Coupled CH₃ tops in 1-chloro-2-methylpropene

In 1-chloro-2-methylpropene (SMILES CC(C)=CCl), top 1 is a CH₃ on C and top 2 a CH₃ on C, with top 2 nearer to the Cl atom. Let φᵢ be top i's angle from the potential's minimum, right-handed about the bond that points out to it. With pᵢ = −i∂/∂φᵢ, yᵢ = 1 − cos 3φᵢ and sᵢ = sin 3φᵢ, the model on the torus is, in cm⁻¹,

H = 5.52p₁² + 5.35p₂² − 0.07p₁p₂ + 423y₁ + 114y₂ + 43y₁y₂ − 41s₁s₂.

The potential was fitted to MP2/def2-TZVP energies of relaxed structures (rms error 6 cm⁻¹), and the kinetic terms come from the moments of inertia; the rounded numbers define H. Each pᵢ is conserved modulo 3. Let E(σ₁,σ₂) be the lowest level with pᵢ ≡ σᵢ, and bound E(0,0), E(1,0), E(0,1), E(1,1) and E(1,−1) well enough to order them. All claims are about this model, not about experiment.

Bounds, including derived ones and the separated tops' levels, are rounded outwards (lower ones down, upper ones up), unless marked ≈. The percentage comes from the printed numbers.

First separate the tops, using −0.07p₁p₂ ≥ −0.035(p₁² + p₂²), 43y₁y₂ ≥ 0 and −41s₁s₂ ≥ −20.5(s₁² + s₂²). Then H ≥ h₁ + h₂, with h₁ = 5.485p₁² + 423y₁ − 20.5s₁² and h₂ = 5.315p₂² + 114y₂ − 20.5s₂². Plane waves with a bounded tail give their two lowest levels from below: h₁ has 94.82 and 279.35 for σ = 0, and 94.82 and 279.343 for σ = ±1; h₂ has 42.168 and 126.653 for σ = 0, and 42.297 and 124.306 for σ = ±1. The sum of the two tops' lowest levels bounds a sector's lowest level. The smaller sum with one top excited, β, bounds its next level.

sector | separable bound | β
(0,0) | 136.988 | 221.473
(1,0) | 136.988 | 221.473
(0,1) | 137.117 | 219.126
(1,1) | 137.117 | 219.126
(1,−1) | 137.117 | 219.126

Against the upper bound E(0,0) ≤ 149.251621 found below, this is 12.3 too low (8.2% of E(0,0), in 400 ms), whereas the product state closest to the last Ritz vector below gives E(0,0) ≤ 149.59, 0.34 higher. Switching on one coupling at a time (uncertified), −0.07p₁p₂ moves the level by −0.00063 and leaves a slack of 0.45; 43y₁y₂ moves the level by 1.2 and leaves a slack of 1.2; −41s₁s₂ moves the level by −0.37 and leaves a slack of 11.

In waves with pᵢ = σᵢ + 3kᵢ, the diagonal is the kinetic energy plus 580, and the elements for a step in (p₁, p₂) are −233 for ±(3, 0), −78.5 for ±(0, 3), 21 for ±(3, 3) and 0.5 for ±(3, −3). Keep |kᵢ| ≤ M. The Ritz vector's mean and variance, evaluated exactly, go into Temple's inequality with β. In the table it first beats the separable bound at M = 3, where it is 149.609 − 370.19/(221.473 − 149.609) ≈ 144.46 for E(0,0). Differences between sectors are taken before the levels' bounds are rounded.

M | E(0,0) | E(1,0) − E(0,0) | E(0,1) − E(0,0) | E(1,1) − E(1,−1) | time
1 | [−1262, 206] | [−1974, 1472] | [−2044, 1470] | [−3146, 3171] | 9 ms
2 | [95, 156] | [−68, 62] | [−64, 61] | [−73, 73] | 20 ms
3 | [144.4, 149.7] | [−7, 6] | [−6, 6] | [−8, 8] | 30 ms
4 | [149.04, 149.27] | [−0.36, 0.23] | [−0.13, 0.31] | [−0.38, 0.38] | 50 ms
5 | [149.2475, 149.2518] | [−0.009, 0.005] | [0.0904, 0.0992] | [−0.010, 0.010] | 80 ms
6 | [149.251575, 149.251622] | [−0.00001, 0.00016] | [0.094787, 0.094881] | [−0.00012, 0.00012] | 100 ms
7 | [149.251620, 149.251621] | [0.0001092, 0.0001104] | [0.094834, 0.094835] | [−10×10⁻⁷, 9×10⁻⁷] | 200 ms
8 | [149.251620, 149.251621] | [0.00011005, 0.00011007] | [0.094834, 0.094835] | [−4.10×10⁻⁸, −3.30×10⁻⁸] | 200 ms
9 | [149.251620, 149.251621] | [0.00011006, 0.00011007] | [0.094834, 0.094835] | [−3.6976×10⁻⁸, −3.6953×10⁻⁸] | 300 ms

The sign of E(1,0) − E(0,0) is fixed at M = 7, the sign of E(0,1) − E(0,0) is fixed at M = 5 and the sign of E(1,1) − E(1,−1) is fixed at M = 8. The last row's bounds also put E(0,1) − E(1,0) in [0.094724, 0.094725] and E(1,1) − E(0,1) in [0.00011020, 0.00011021], so the order in 1-chloro-2-methylpropene is E(0,0) < E(1,0) < E(0,1) < E(1,1) < E(1,−1). The splitting E(1,0) − E(0,0) is 3.2995 to 3.2999 MHz. For independent tops the splittings would add; here the mean of E(1,±1) departs from that by an amount in [1.64×10⁻⁷, 1.65×10⁻⁷]. Alone, and uncertified, −0.07p₁p₂ would make E(1,1) − E(1,−1) equal to −2.4×10⁻⁸, and −41s₁s₂ to 6.5×10⁻¹⁰.

Gaps and ratios use the printed bounds unless stated. Intermediate decimals and uncertified values are each rounded from full precision. The conclusions use the row M = 9.